Bounding an observable with 2-RDM conditions: one C=C bond and one C–H σ bond of vinyl chloride

Vinyl chloride (C₂H₃Cl, SMILES C=CCl, with its heavy atoms numbered from the left). Bond lengths in Å: C1–C2 1.32; C1–H4 1.08. We keep 6 electrons in 6 atom-centred combinations of RHF/cc-pVDZ orbitals, and freeze the other 26. They are 1 = sp(C1→C2), 2 = sp(C2→C1), 3 = sp(C1→H4), 4 = s(H4), 5 = p(C1), 6 = p(C2).

H = Σ h_pq E_pq + ½ Σ (pq|rs)(E_pq E_rs − δ_qr E_ps), where E_pq = a_p†a_q + b_p†b_q, and a and b annihilate up and down electrons. Our bounds are for this finite model, defined by these rounded integrals, with h_pq = h_qp, (pq|rs) = (qp|rs) = (rs|pq) and all others zero. Repulsion integrals under 4 were replaced by their mean field. All energies are in millihartree.
h11 = −2948, h22 = −2699, h33 = −2875, h44 = −2111, h55 = −2635, h66 = −2286, h12 = −672, h13 = −127, h14 = −84, h23 = −19, h24 = −52, h34 = −402, h56 = −129
(11|11) = 834, (11|22) = 560, (11|33) = 652, (11|44) = 374, (11|55) = 614, (11|66) = 412, (22|22) = 853, (22|33) = 409, (22|44) = 272, (22|55) = 412, (22|66) = 630, (33|33) = 815, (33|44) = 506, (33|55) = 603, (33|66) = 321, (44|44) = 802, (44|55) = 375, (44|66) = 234, (55|55) = 595, (55|66) = 336, (66|66) = 614
(12|12) = 17, (13|13) = 62, (14|14) = 8, (15|15) = 75, (16|16) = 4, (23|23) = 10, (25|25) = 4, (26|26) = 82, (34|34) = 16, (35|35) = 64, (45|45) = 5, (56|56) = 7
(11|12) = 26, (11|13) = 11, (11|14) = 31, (11|24) = −6, (11|34) = −26, (22|12) = 28, (22|13) = 9, (22|14) = 20, (22|23) = −41, (22|24) = −8, (22|34) = −10, (22|56) = −4, (33|12) = −8, (33|13) = 26, (33|14) = 9, (33|23) = 30, (33|24) = −4, (33|56) = −16, (44|12) = −4, (44|13) = 22, (44|14) = −24, (44|23) = 19, (44|24) = −4, (44|34) = 26, (44|56) = −5, (55|12) = 4, (55|13) = 9, (55|14) = 16, (55|23) = 12, (55|24) = −4, (55|34) = −12, (55|56) = −8, (66|12) = 5, (66|13) = 9, (66|14) = 13, (66|23) = −28, (66|24) = −5, (66|34) = −5, (66|56) = −11
(12|13) = 4, (12|23) = −5, (12|56) = 7, (13|14) = −8, (13|34) = 7, (14|34) = −4, (15|16) = 8, (15|25) = 6, (15|26) = 25, (15|35) = 35, (15|36) = −4, (15|45) = 4, (16|26) = 7, (25|26) = 8, (25|35) = 5, (26|35) = 8, (26|36) = −8, (35|36) = −6

We want two-sided bounds on A = q1q3, a charge correlation of sp(C1→C2) and sp(C1→H4), in the lowest singlet. Which conditions matter for it? The variational 2-RDM (two-electron reduced density matrix) lower bound, or bootstrap, is a semidefinite program. Its unknowns are the one- and two-body moments (expectation values), and it minimizes ⟨H⟩ under conditions that the true state meets. The moments that it finds, the minimizer, need not be those of any state. They can be taken real, and averaged over spin rotations and the changes of orbitals' signs that leave H unchanged. We start with the sum rules ⟨N⟩ = 6, ⟨E_pq N⟩ = 6⟨E_pq⟩ and ⟨S²⟩ = 0, and with ⟨O†O⟩ ≥ 0 for every O that removes two electrons (the P condition), adds two (Q) or moves one (G). To bound A, we minimize ⟨A⟩ or ⟨−A⟩ instead, with the ceiling ⟨H⟩ ≤ −11128.86, which is just above the energy of the trial state. At each step we try further conditions, going on to larger ones, up to a limit, if none gains much. We shortlist them by their results, and from that list keep the cheapest that narrows the range at least two thirds as much as the best. Tables also give the gain in the energy bound.

For orbital 1, say, α1 = a1†a1, β1 = b1†b1, α1′ = 1 − α1, n1 = E11, m1 = 2 − n1, q1 = n1 − 1, S1 is its spin, and s1 projects on single occupation. A configuration lists the number of electrons in each orbital. We compare with a trial state, here the lowest singlet eigenvector, at −11128.862. Its main configurations, with their weights rounded down, are 111111 21.2%, 112011 9.9%, 021111 8.8%, 201111 8.1%, 110211 5.5%, 111102 5.3%. Numbers are computed in floating point unless they are called proved. Proved bounds are rounded outwards. Unproved energies and gains can be off by 1 in their last digit, as we round them so that they add up. Working uses the printed numbers, an expectation value given without working uses the unrounded moments, and a 0 may be a small number rounded.

The trial state has ⟨A⟩ = −0.0173. Adding λA to H, made Hermitian, would change its energy by λ⟨A⟩ − ½χλ² to second order, with χ = 0.166 per hartree. So actual states with a small extra energy g can shift ⟨A⟩ by about √(2χg). P, Q and G bound the energy by −11133.292, which is g = 4.432 below the ceiling, and that suggests a range of ±0.0384. Diagonalizing H + λA for all λ shows that actual singlet states within that g shift it by −0.0387 and +0.0383 at most.

Step 1. The range is −0.0599 to 0.0260, a width of 0.0859. We always look at the end that is further from the trial state's value. Here that is the upper end, the minimizer of ⟨−A⟩. We show a few of the moments, rounded, in units of 10⁻⁴. We mostly pick ones that differ a lot from the trial state's, or that A or a test below depends on.
moment | meaning | trial state | minimizer
q1 | excess electrons in sp(C1→C2) | −201 | −17
q2 | excess electrons in sp(C2→C1) | 196 | 6
s4 | s(H4) singly occupied | 5757 | 5817
q1q3 | excess electrons in sp(C1→C2) times excess electrons in sp(C1→H4) | −173 | 260
E31 | an electron from sp(C1→C2) to sp(C1→H4) | −323 | −309
E31² | a pair from sp(C1→C2) to sp(C1→H4) | −50 | −126
E63E64 | electrons from sp(C1→H4) to p(C2) and from s(H4) to p(C2) | −25 | −195
Against the trial state, the minimizer changes the terms of H that move no electrons by −4.09. Among the others, it saves most on moving an electron from sp(C1→C2) to sp(C1→H4) (−1.08), then a pair from sp(C1→C2) to sp(C1→H4) (−0.47), then two electrons from sp(C1→C2) and sp(C1→H4) to p(C1) (−0.34).

In the first two steps we search separately for broken equations ⟨[H, E_pq]⟩ = 0, and may reserve a numbered test for one of them, even if other kinds of test promise more. To find the other numbered tests, we scan thousands of simple inequalities at the minimizer, and pick a few that it breaks, favouring short ones with a large estimated gain. For contrast, we sometimes add one that it meets.

(1) An eigenstate's energy doesn't change to first order when sp(C1→C2) is rotated into sp(C2→C1), so ⟨[H, E21]⟩ = 0. We write out the commutator's largest terms, with the moments as plain numbers, and add the others last.
⟨[H, E21]⟩ = ⟨−320 E21 + 259 E21n2 + 240 E21m1 + 78 E61E26 − 71 E51E25 − 243 E21q3 − 52 E31E23 + …⟩ = −320(0.9833) + 259(0.4919) + 240(0.4923) + 78(−0.506) − 71(−0.4783) − 243(0.1204) − 52(−0.5513) + 49.76 ≈ −25.44, which is impossible.

Erdahl's T1 condition is ⟨O†O + OO†⟩ ≥ 0 for any sum O of products of three annihilators. The three-body terms cancel.
(2) This tests the amplitude for moving two electrons from sp(C2→C1) and sp(C1→H4) to s(H4) with the T1 operators u = a3a4b4, v = a2a3b3 and w = a4a6b6, writing (u,v) for ⟨u†v + vu†⟩.
(u,u) = ⟨α3α4β4 + α3′α4′β4′⟩ = ⟨1 − α3 − α4 − β4 + α3α4 + α3β4 + α4β4⟩ = 6
(v,v) = ⟨α2α3β3 + α2′α3′β3′⟩ = ⟨1 − α2 − α3 − β3 + α2α3 + α2β3 + α3β3⟩ = 1958
(w,w) = ⟨α4α6β6 + α4′α6′β6′⟩ = ⟨1 − α4 − α6 − β6 + α4α6 + α4β6 + α6β6⟩ = 1506
(u,v) = ⟨−a4†b4†b3a2⟩ = −106
(u,w) = ⟨−a6†b6†b4a3⟩ = 98
(v,w) = 0
For O = 20u + v − w, (O,O) = 400(6) + 1958 + 1506 + 40(−106) − 40(98) − 2(0) = −2296, which is impossible. The trial state gives 2284.

(3) The spin of sp(C1→H4) can couple to s(H4) only while that holds one electron, and S3·S4 is −¾ in a singlet and ¼ in a triplet. So S3·S4 ≥ −¾ s4.
⟨¾ s4 + S3·S4⟩ = ¾(5817) + (−4356) = 6.75, so it holds. The trial state gives 17.2.

T2 is like T1, but for products of a creator followed by two annihilators. Braces limit O to some orbitals. Three sets in braces give the orbitals for each of O's three factors. Doublet or quartet limits O to that spin. The Brillouin conditions are ⟨[H, E_pq]⟩ = 0, which holds in any eigenstate.
A condition's cost is its number of Lagrange multipliers: one for an equation or inequality, and r(r + 1)/2 for each spin block with r rows, which makes 2034 for P, Q and G.
To search for good orbitals for a type of condition, we estimate the gains of many choices for the end that we look at, solve with up to three of the most promising, and list the best for that end. Other candidates may just take the orbitals of a numbered test. In all we solve with 13 conditions, and list 7.
condition | cost | energy gain | least ⟨A⟩ | greatest ⟨A⟩ | width
(1) alone | 1 | 0.000 | −0.0588 | 0.0251 | 0.0839
(2) alone | 1 | 0.086 | −0.0595 | 0.0256 | 0.0851
Brillouin conditions | 15 | 0.000 | −0.0586 | 0.0249 | 0.0835
T1 on {1,3,4} | 37 | 0.243 | −0.0589 | 0.0250 | 0.0839
T1 on {2,3}{2,4}{2,3,5} | 101 | 0.519 | −0.0577 | 0.0222 | 0.0799
T2 on {1,2,3,4}†{4}{1,3,4} | 246 | 0.644 | −0.0569 | 0.0217 | 0.0786
quartet T2 on {1,3,4,5}†{3,5,6}{4,5,6} | 300 | 1.185 | −0.0534 | 0.0188 | 0.0722
The Brillouin conditions close 0% of the energy gap, and 3% of the range. We keep quartet T2 on {1,3,4,5}†{3,5,6}{4,5,6}.

Step 2. We look at the upper end, the minimizer of ⟨−A⟩. The unit is now 10⁻⁵.
moment | meaning | trial state | minimizer
q1 | excess electrons in sp(C1→C2) | −2015 | −492
q2 | excess electrons in sp(C2→C1) | 1962 | 338
q1q3 | excess electrons in sp(C1→C2) times excess electrons in sp(C1→H4) | −1735 | 1884
q2q6 | excess electrons in sp(C2→C1) times excess electrons in p(C2) | −5966 | −6519
E42 | an electron from sp(C2→C1) to s(H4) | 3660 | 4039

(4) This tests the amplitude for moving an electron from sp(C2→C1) to sp(C1→H4) with the T1 operators u = a1a2a6 and v = a1a3a6.
(u,u) = ⟨α1α2α6 + α1′α2′α6′⟩ = ⟨1 − α1 − α2 − α6 + α1α2 + α1α6 + α2α6⟩ = 25
(v,v) = ⟨α1α3α6 + α1′α3′α6′⟩ = ⟨1 − α1 − α3 − α6 + α1α3 + α1α6 + α3α6⟩ = 26830
(u,v) = ⟨−a3†a2 + a3†a2α1 + a3†a2α6⟩ = 1174
For O = 20u − v, (O,O) = 400(25) + 26830 − 40(1174) = −10130, which is impossible. The trial state gives 7012.

T2′ extends T2 by letting each of its two squares add its own single annihilators, on any of the same orbitals, to O. We can ask that a few orbitals have a positive reduced density matrix, with only the electron numbers and spins that the other orbitals can complete. Its higher moments are new unknowns, shared with any other condition on those orbitals. The stability condition is ⟨[O†, [H, O]]⟩ ≥ 0 for every combination O of the E_pq, which keeps N and S and so can't lower the energy.
We solve with 18 conditions, and list 9.
condition | cost | energy gain | least ⟨A⟩ | greatest ⟨A⟩ | width
(4) with any coefficients | 3 | 0.067 | −0.0533 | 0.0182 | 0.0715
Brillouin conditions | 15 | 0.044 | −0.0520 | 0.0178 | 0.0698
quartet T2 on {1,2,3,4} | 300 | 0.253 | −0.0518 | 0.0161 | 0.0679
density matrices of {1,2,3}, {1,2,4}, {1,3,4} and {2,3,4} | 420 | 0.344 | −0.0512 | 0.0163 | 0.0675
T2 on {1,2,3,4}†{1,4}{3,4} | 484 | 0.241 | −0.0522 | 0.0165 | 0.0687
T2′ on {1,3,4} | 606 | 0.090 | −0.0528 | 0.0180 | 0.0708
stability condition | 666 | 0.000 | −0.0534 | 0.0188 | 0.0722
T1 on {1,2,3,4,5} | 875 | 0.958 | −0.0478 | 0.0123 | 0.0601
T2 on {1,2,3,4}†{3,4}{1,2,3} | 1200 | 0.517 | −0.0507 | 0.0146 | 0.0653
We keep T1 on {1,2,3,4,5}.

Step 3. We look at the lower end, the minimizer of ⟨A⟩. The unit is now 10⁻⁴.
moment | meaning | trial state | minimizer
q1q3 | excess electrons in sp(C1→C2) times excess electrons in sp(C1→H4) | −173 | −478
q2q3 | excess electrons in sp(C2→C1) times excess electrons in sp(C1→H4) | 166 | 470
q2q4 | excess electrons in sp(C2→C1) times excess electrons in s(H4) | −177 | −475
E42 | an electron from sp(C2→C1) to s(H4) | 366 | 395
E65q1 | an electron from p(C1) to p(C2), times excess electrons in sp(C1→C2) | −203 | −355

(5) This tests the amplitude for moving an electron from p(C1) to p(C2) with the T2 operators u = b6†a1a2, v = b5†a1a2 and w = b6†a5a6.
(u,u) = ⟨α1α2β6′ + α1′α2′β6⟩ = ⟨β6 + α1α2 − α1β6 − α2β6⟩ = 5073 + 9 − 2680 − 2391 = 11
(v,v) = ⟨α1α2β5′ + α1′α2′β5⟩ = ⟨β5 + α1α2 − α1β5 − α2β5⟩ = 4928 + 9 − 2154 − 2771 = 12
(w,w) = ⟨α5α6β6′ + α5′α6′β6⟩ = ⟨β6 + α5α6 − α5β6 − α6β6⟩ = 5073 + 13 − 3343 − 1730 = 13
(u,v) = ⟨b6†b5 − b6†b5α1 − b6†b5α2⟩ = 4643 − 2230 − 2399 = 14
(u,w) = ⟨a5†a6†a2a1⟩ = −9
(v,w) = 0
For O = 4u − 3v + 2w, (O,O) = 16(11) + 9(12) + 4(13) − 24(14) + 16(−9) − 12(0) = −144, which is impossible. The trial state gives 149.

(6) This tests the amplitude for moving two electrons from sp(C1→C2) and sp(C2→C1) to p(C1) and p(C2) with the T1 operators u = a1a2a4 and v = a4a5a6.
(u,u) = ⟨α1α2α4 + α1′α2′α4′⟩ = ⟨1 − α1 − α2 − α4 + α1α2 + α1α4 + α2α4⟩ = 8.3
(v,v) = ⟨α4α5α6 + α4′α5′α6′⟩ = ⟨1 − α4 − α5 − α6 + α4α5 + α4α6 + α5α6⟩ = 5.9
(u,v) = ⟨a5†a6†a2a1⟩ = −8.6
For O = u + v, (O,O) = 8.3 + 5.9 + 2(−8.6) = −3, which is impossible. The trial state gives 1.6.

We solve with 23 conditions, and list 10. From a long list like this one we also drop some at random, but never the best of all for that end.
condition | cost | energy gain | least ⟨A⟩ | greatest ⟨A⟩ | width
(5) alone | 1 | 0.001 | −0.0477 | 0.0123 | 0.0600
(6) with any coefficients | 3 | 0.030 | −0.0474 | 0.0121 | 0.0595
Brillouin conditions | 15 | 0.003 | −0.0467 | 0.0114 | 0.0581
T1 on {4}{1,5}{2,6} | 46 | 0.030 | −0.0474 | 0.0121 | 0.0595
quartet T2 on {1,2,3,4,5,6}†{1,5,6}{2,5,6} | 666 | 0.121 | −0.0464 | 0.0115 | 0.0579
T1 on {2,6}{1,3,5}{2,3,4,6} | 686 | 0.392 | −0.0442 | 0.0102 | 0.0544
T1 on {1,2,4,5,6} | 875 | 0.387 | −0.0437 | 0.0093 | 0.0530
density matrices of {1,2,5,6} and {3,4,5,6} | 1720 | 0.508 | −0.0431 | 0.0089 | 0.0520
all of T1 | 2695 | 1.548 | −0.0334 | −0.0008 | 0.0326
T2′ on {1,2,4,5,6}†{1,2,5,6}{1,2,5,6} | 4560 | 0.327 | −0.0439 | 0.0100 | 0.0539
We keep all of T1.

Step 4. We look at the upper end, the minimizer of ⟨−A⟩.
moment | meaning | trial state | minimizer
q1q3 | excess electrons in sp(C1→C2) times excess electrons in sp(C1→H4) | −173 | −8
q1q4 | excess electrons in sp(C1→C2) times excess electrons in s(H4) | 164 | 0
q2q3 | excess electrons in sp(C2→C1) times excess electrons in sp(C1→H4) | 166 | 2
E31 | an electron from sp(C1→C2) to sp(C1→H4) | −323 | −313
E32 | an electron from sp(C2→C1) to sp(C1→H4) | −94 | −85

A triangle inequality says that the probabilities of an occupation pattern on three spin orbitals and of its opposite have a nonnegative sum.
We solve with 12 conditions, and list 8.
condition | cost | energy gain | least ⟨A⟩ | greatest ⟨A⟩ | width
Brillouin conditions | 15 | 0.000 | −0.0329 | −0.0013 | 0.0316
all triangle inequalities | 440 | 0.000 | −0.0334 | −0.0008 | 0.0326
stability condition | 666 | 0.000 | −0.0334 | −0.0008 | 0.0326
density matrix of {2,3,5,6} | 860 | 0.191 | −0.0314 | −0.0042 | 0.0272
density matrices of {1,3,5,6} and {2,3,5,6} | 1720 | 0.198 | −0.0312 | −0.0042 | 0.0270
quartet T2 on {1,2,3,5,6}†{1,2,3,5,6}{2,3,4,5,6} | 2850 | 0.077 | −0.0324 | −0.0015 | 0.0309
T2′ on {2,3,5,6} | 2928 | 0.059 | −0.0328 | −0.0017 | 0.0311
quartet T2 | 4095 | 0.117 | −0.0320 | −0.0023 | 0.0297
We keep the density matrix of {2,3,5,6}.

For comparison, we add whole conditions to P, Q and G in place of ours.
condition | cost | energy gap | width | width with the Brillouin conditions too
all of T1 | 2695 | 0.739 | 0.0325 | 0.0316
all of T2′ | 30201 | 0.083 | 0.0106 | 0.0102

For the conditions that we kept, the Lagrange multipliers write A and −A as constants plus terms with nonnegative expectation values (sum-of-squares certificates, too long to print). Rounding them and the trial state, checking in exact arithmetic and rounding the result outwards proves −0.0314 ≤ ⟨A⟩ ≤ −0.0041.